Contact wells on a ring

(a) A particle on a ring of length 6 has H = −d²/dx² − Σgᵢδ(x − xᵢ) (ħ²/2m = 1), with g = (1, 2, 2) at the points 0, 2, 4. Enclose the lowest energy E₀.
(b) As in (a), with g = (3, 2, 2).

Bounds are rounded outwards (lower ones down, upper ones up). Gaps and percentages come from the rounded numbers as printed.

(a) At fixed values v on the wells, the least ∫(ψ′² + κ²ψ²) is κv·Mv. A stretch of length L adds coth κL to M's diagonal at both ends and −1/sinh κL between them. So E₀ ≥ −κ² exactly when κM − diag g ≥ 0, and as no off-diagonal entry is positive it is enough that κ(Mv)ᵢ ≥ gᵢvᵢ for one positive v. Rational e^κ makes M rational.

κ = ln(10/3) gives (coth, 1/sinh) = (10081/9919, 1800/9919) for L = 2. With v = (1, 1, 1),
  (182/109) ln(10/3) ≥ 1, as (Mv)₁ = 20162/9919 − 1800/9919 − 1800/9919 = 182/109
  (182/109) ln(10/3) ≥ 2, as (Mv)₂ = −1800/9919 + 20162/9919 − 1800/9919 = 182/109
  (182/109) ln(10/3) ≥ 2, as (Mv)₃ = −1800/9919 − 1800/9919 + 20162/9919 = 182/109
so E₀ ≥ −ln²(10/3) > −1.450.

κ = ln 3 gives (coth, 1/sinh) = (41/40, 9/40) for L = 2. Then v = (1, 2, 2) has Mv = (23/20, 137/40, 137/40), and κv·Mv = (23/20 + 137/20 + 137/20) ln 3 < 1 + 8 + 8 = Σgv². So E₀ ≤ −ln²3 < −1.206.

So −1.450 ≤ E₀ ≤ −1.206, a gap of 19% of |E₀|. Numerically (uncertified) E₀ ≈ −1.2913. On the same scale the lower bound misses it by 12%, and the upper by 6.6%.

(b) κ = ln 5 gives (coth, 1/sinh) = (313/312, 25/312) for L = 2. With v = (2, 1, 1),
  (601/156) ln 5 ≥ 6, as (Mv)₁ = 313/78 − 25/312 − 25/312 = 601/156
  (551/312) ln 5 ≥ 2, as (Mv)₂ = −25/156 + 313/156 − 25/312 = 551/312
  (551/312) ln 5 ≥ 2, as (Mv)₃ = −25/156 − 25/312 + 313/156 = 551/312
so E₀ ≥ −ln²5 > −2.60.

κ = ln(9/2) gives (coth, 1/sinh) = (6577/6545, 648/6545) for L = 2. Then v = (4, 1, 1) has Mv = (10264/1309, 9914/6545, 9914/6545), and κv·Mv = (41056/1309 + 9914/6545 + 9914/6545) ln(9/2) < 48 + 2 + 2 = Σgv². So E₀ ≤ −ln²(9/2) < −2.26.

So −2.60 ≤ E₀ ≤ −2.26, a gap of 15% of |E₀|. Numerically (uncertified) E₀ ≈ −2.300. On the same scale the lower bound misses it by 13%, and the upper by 1.7%.